Moment hierarchy for the spin-1 Heisenberg model on the doubled simple cubic lattice, J = (−1, 1)

Spins 1 sit on the infinite doubled simple cubic lattice (two copies, or layers, joined site by site). Its 3D cell has two sites (A1, A2), and A1(1,0,0) is A1 shifted by (1,0,0) cells. Each cell's seven bonds form two symmetry classes:
class 1, J₁ = −1: A1–A1(1,0,0), A1–A1(0,1,0), A1–A1(0,0,1), A2–A2(1,0,0), A2–A2(0,1,0), A2–A2(0,0,1) (in a layer, making separate nets)
class 2, J₂ = 1: A1–A2 (rungs, making dimers)
H = Σ J Sᵢ·Sⱼ counts each bond once, with ħ = 1. Bound the ground-state energy per site, e.

Bounds and proved ranges are rounded outwards (lower ends down, upper ends up), and a tiny safety margin can shift even round values. Gaps and percentages come from the printed numbers.

Let c₁, c₂ be the means of ⟨S·S⟩ over each class. Then e = −3c₁ + 0.5 c₂. Adding angular momenta shows −c₁ ≥ −1 on a bond and c₂ ≥ −2 on a bond. Multiplying by 3 and 0.5 and summing gives e ≥ −4.0000.

Any state bounds e from above. These repeat a unit along the given cell vectors, perhaps with commuting or disjoint gates on top, so that interval arithmetic can evaluate them on the infinite lattice.
optimized unit | repeated by | e ≤
two unentangled spins | (1,0,0) (0,1,0) (0,0,1) | −3.5 + 10⁻⁶
two spins with 7 commuting gates exp(−iθSᶻSᶻ), one a bond, in local axes | (1,0,0) (0,1,0) (0,0,1) | −3.5383
one 8-site cluster | (1,1,1) (1,1,−1) (1,−1,1) | −3.5403
one 8-site cluster joined by two 3-site and one 2-site gate | (1,1,−1) (1,0,1) (1,−1,−1) | −3.5407

The matrix ⟨P†Q⟩ over any list of operators is positive semidefinite in every state. A ground state averaged over symmetries keeps its energy, so entries can be equated under translations and 96 point operations, and many vanish or coincide by spin symmetries and time reversal. Optimizing over the remaining entries, or moments, is a semidefinite program, whose dual certificate is verified in interval arithmetic. The list is centred on A1, with 1 included, and reach is the sum of an operator's sites' distances from the centre, in bonds. For example, with A1, A1(1,0,0), A2 as sites 0 to 2, the matrix's real part, summed over components, includes
P \ Q | S₀ | S₁ | S₂ | iS₀×S₁ | iS₀×S₂
S₀ | 2 | c₁ | c₂ | −c₁ | −c₂
S₁ | c₁ | 2 | ⟨S₁·S₂⟩ | c₁ | 0
S₂ | c₂ | ⟨S₁·S₂⟩ | 2 | 0 | c₂
iS₀×S₁ | −c₁ | c₁ | 0 | 4 − c₁ − ⟨(S₀·S₁)²⟩ | 2⟨S₁·S₂⟩ − Re⟨(S₀·S₁)(S₀·S₂)⟩
iS₀×S₂ | −c₂ | 0 | c₂ | 2⟨S₁·S₂⟩ − Re⟨(S₀·S₁)(S₀·S₂)⟩ | 4 − c₂ − ⟨(S₀·S₂)²⟩

rung | operators added (how many) | moments | e ≥ | relative gap to −3.5407 | uncertified c₁, c₂ | seconds
1 | Sᵢ to reach 1 (8) | 5 | −7.0001 | 98% | 2.00, −2.00 | <0.1
2 | Sᵢ to reach 3 (88) | 38 | −7.0001 | 98% | 2.00, −2.00 | <0.1
3 | Sᵢ·Sⱼ on bonds to reach 5 (175) | 156 | −7.0001 | 98% | 2.00, −2.00 | 0.4
4 | Sᵢ×Sⱼ on bonds to reach 3 (49) | 216 | −3.5871 | 1.3% | 0.98, −1.28 | 0.7
5 | rank-2 SᵢSⱼ on bonds to reach 5 (175) | 378 | −3.5871 | 1.3% | 0.98, −1.28 | 2
6 | products of spins two steps apart to reach 2 (135) | 868 | −3.5644 | 0.67% | 0.99, −1.21 | 4
7 | three-spin products to reach 2 (84) | 951 | −3.5606 | 0.56% | 0.99, −1.20 | 6
8 | Sᵢ to reach 4 (192); Sᵢ×Sⱼ on bonds to reach 5 (175) | 1202 | −3.5546 | 0.39% | 0.99, −1.19 | 12
Rank 2 is the symmetric traceless part of the tensor product, and pairs two steps apart get all three products. Three-spin products live on connected triples, as Sᵢ(Sⱼ·Sₖ) and Sᵢ·(Sⱼ×Sₖ). The levels of a bond require −c₁ ≥ −1, but rungs 1, 2 and 3 have −2.00, −2.00 and −2.00. Rung 4 has −0.98.

Starting from rung 7's −3.5606, each group of operators is either dropped or extended by one shell, and the extensions' gains were used to choose rung 8:
operators | e ≥ if dropped | next reach (how many) | moments | e ≥ if extended
Sᵢ | −3.5849 | 4 (192) | 1202 | −3.5562
Sᵢ·Sⱼ on bonds | −3.5621 | not run | – | –
Sᵢ×Sⱼ on bonds | −3.5747 | 5 (175) | 951 | −3.5565
rank-2 SᵢSⱼ on bonds | −3.5607 | not run | – | –
products of spins two steps apart | −3.5695 | not run | – | –
three-spin products | −3.5644 | 3 (252) | 1428 | −3.5591
Dropping Sᵢ costs most, 0.0243 or 122% of that rung's gap. Of the extensions that were run, that of Sᵢ gains most, 0.0044 or 22% of that rung's gap.

Rung 8 raises the −4.0000 worked out above to −3.5546, with a separate certificate that isn't printed. So −3.5546 ≤ e ≤ −3.5407, which is 0.0407 to 0.0546 below the unentangled state's −3.5. Quantum Monte Carlo on 1024 sites at temperature 1/20 gives an uncertified −3.5467 ± 0.0006. Minimizing and maximizing a mean under rung 7 and e ≤ −3.5407 bounds it too.
symmetry-averaged mean | rung 8, uncertified | best trial state | proved range
c₁ | 0.986 | 0.988 | ≥ 0.963
c₂ | −1.192 | −1.156 | −1.301 to −1.088
S·S on A1–A1(1,1,0) (2 steps) | 0.982 | not run | ≥ 0.950
S·S on A1–A2(1,0,0) (2 steps) | −1.024 | not run | −1.064 to −0.984
S·S on A1–A1(1,1,1) (3 steps) | 0.983 | not run | ≥ 0.926
S·S on A1–A2(1,1,0) (3 steps) | −0.999 | not run | −1.048 to −0.953
S·S on A1–A2(1,1,1) (4 steps) | −0.994 | not run | not run

At other values of J₂, rung 7 and a state with commuting gates, its repeating unit and angles chosen afresh for each row, give these bounds, beside the rung's uncertified means:
J₂ | e ≥ | e ≤ | relative gap | c₁ | c₂ | S·S on A1–A1(1,1,0)
0.25 | −3.1325 | −3.1275 | 0.16% | 1.00 | −1.08 | 1.00
0.5 | −3.2702 | −3.2599 | 0.32% | 1.00 | −1.12 | 1.00
0.75 | −3.4131 | −3.3970 | 0.47% | 0.99 | −1.16 | 0.99
1.25 | −3.7126 | −3.6836 | 0.79% | 0.98 | −1.23 | 0.98
1.5 | −3.8687 | −3.8327 | 0.94% | 0.97 | −1.26 | 0.97
2 | −4.1923 | −4.1412 | 1.2% | 0.96 | −1.32 | 0.95